Quantum energy of scalar vibrations on a two-dimensional net with coordination 5 and 6 at T = 1/4

The infinite net has sites A, B, C and D in each cell (r₁,r₂). The bonds are A–B, A–B(1,0), A–C, A–C(0,−1), A–D(0,−1), B–C, B–C(−1,0), B–D, B–D(0,−1), C–D, C–D(1,0) and their translates, where a bare letter means cell 0. Each site has one displacement u, with mass 1. Bonds have energy ½κ(u − u′)², with κ = 1 on every bond. With ħ and Boltzmann's constant 1, bound W, the excess of the quantum over the classical mean energy per mode.

Bounds are rounded outwards (lower ones down, upper ones up), and the gaps between them come from the printed numbers. The factor by which the site weights grow is rounded up to a multiple of 1/2.

W is the mean of g = T(y coth y − 1), y = 2√x, over the eigenvalues x = ω² of D, the matrix of force constants. As a sum of 2Tx/(x + ν²) over Matsubara frequencies ν, g(x) has derivatives of alternating sign. The absolute entries of D map the site weights (3, 4, 4, 3) to (34, 44, 44, 34), at most 23/2 times as much, so x ≤ 23/2.

Summing the squares in a row of Dᵏ gives the diagonal of D²ᵏ.
At A and D, D²: 5² + 5×1² = 30; D⁴: 30² + 2×10² + 2×9² + 8² + 4×2² + 8×1² = 1350; D⁶: 196² + 88² + 87² + 71² + 70² + 54² + 3×28² + 26² + 2×13² + 5×12² + 11² + 4² + 5×3² + 3×2² + 8×1² = 70874.
At B and C, D²: 6² + 6×1² = 42; D⁴: 42² + 4×10² + 2×9² + 5×2² + 6×1² = 2352; D⁶: 310² + 89² + 88² + 2×87² + 71² + 70² + 4×30² + 28² + 2×13² + 3×12² + 11² + 4² + 7×3² + 5×2² + 4×1² = 142222.

For k = 0, 1, …, the moments mₖ = ⟨xᵏ⟩ begin 1, 11/2, 36, 253, 1851, 13908, 106548, 828592. The means of (23/2 − x)xᵏ begin 6, 109/4, 161, 2117/2, 14757/2, 53394.

A Gauss, Radau or Lobatto rule replaces the spectrum by a few weighted nodes with the same moments up to order K, fixing none, one or both ends of x's range as nodes. The others are the roots of a polynomial that is orthogonal under the weight which vanishes at those ends. The rule integrates a Hermite interpolant of g, whose remainder has one sign, so rules with a node at 0 give lower bounds and the others upper bounds.
K = 1: Lobatto gives (12/23) g(0) + (11/23) g(23/2), so W ≥ 0.691.
   Gauss gives g(11/2), so W ≤ 0.923.
K = 2: Radau gives (23/144) g(0) + (121/144) g(72/11), so W ≥ 0.864.
   Radau gives (144/167) g(109/24) + (23/167) g(23/2) ≈ 0.704 + 0.199, so W ≤ 0.903.
K = 3: Lobatto gives 0.1207 g(0) + 0.8248 g(644/109) + 0.05450 g(23/2) ≈ 0 + 0.796 + 0.079, so W ≥ 0.875.
   Gauss, from the roots of 23x² − 220x + 382, gives 0.3567 g(2.280) + 0.6433 g(7.286) ≈ 0.1814 + 0.7074, so W ≤ 0.889.
K = 4: Radau, from the roots of 191x² − 2145x + 5254, gives 0.06329 g(0) + 0.40848 g(3.6096) + 0.52823 g(7.6208) ≈ 0 + 0.28630 + 0.59708, so W ≥ 0.8833.
   Radau, from the roots of 715x² − 6284x + 9354, gives 0.2940 g(1.899) + 0.6892 g(6.890) + 0.01681 g(23/2) ≈ 0.1307 + 0.7323 + 0.0243, so W ≤ 0.8873.
K = 5: Lobatto, from the roots of 4677x² − 49033x + 108026, gives 0.0523254 g(0) + 0.353168 g(3.149) + 0.587966 g(7.335) + 0.00654046 g(23/2) ≈ 0 + 0.22558 + 0.64924 + 0.00945, so W ≥ 0.8842.
   Gauss, from the roots of x³ − 14x² + 54x − 46, gives 0.1730 g(1.185) + 0.4148 g(4.910) + 0.4122 g(7.905) ≈ 0.0534 + 0.3560 + 0.4764, so W ≤ 0.8858.
K = 6: Radau, from the roots of 805x³ − 12798x² + 60630x − 79062, gives 0.03364 g(0) + 0.221692 g(2.14203) + 0.412392 g(5.67107) + 0.332271 g(8.08504) ≈ 0 + 0.107741 + 0.388009 + 0.389336, so W ≥ 0.88508.
   Radau, from the roots of 13685x³ − 180150x² + 638446x − 479846, gives 0.1484 g(1.025) + 0.37315 g(4.4484) + 0.47623 g(7.6907) + 0.002211 g(23/2) ≈ 0.04069 + 0.30039 + 0.54131 + 0.00320, so W ≤ 0.88559.

Gaps are relative to the last row's midpoint, W ≈ 0.885, and some odd K are skipped.
K | W ≥ | W ≤ | gap/W
6 | 0.88508 | 0.88559 | 0.058%
7 | 0.88518 | 0.88538 | 0.023%
8 | 0.885285 | 0.885352 | 0.0076%
10 | 0.8853113 | 0.8853197 | 0.00095%
12 | 0.8853144 | 0.8853156 | 0.00014%
13 | 0.88531466 | 0.88531509 | 4.9×10⁻⁵%
These rules and 20 exact moments took 0.1 s. The Wigner–Kirkwood series begins 11/6 − 16/5 + 8096/945 − 39488/1575 ≈ −17.87, with growing terms. At K = 8, knowing only x ≤ 23 gives W ≤ 0.885365, and having no ceiling W ≤ 0.885379, which multiply the gap by 1.2 and 1.4.

Taking diagonal elements on A alone, with moments 1, 5, 30, 196, 1350, 9648, …, bounds its kinetic energy per coordinate: 0.54150956 ≤ ⟨p²/2m⟩ ≤ 0.54150978, where classically it is 1/8.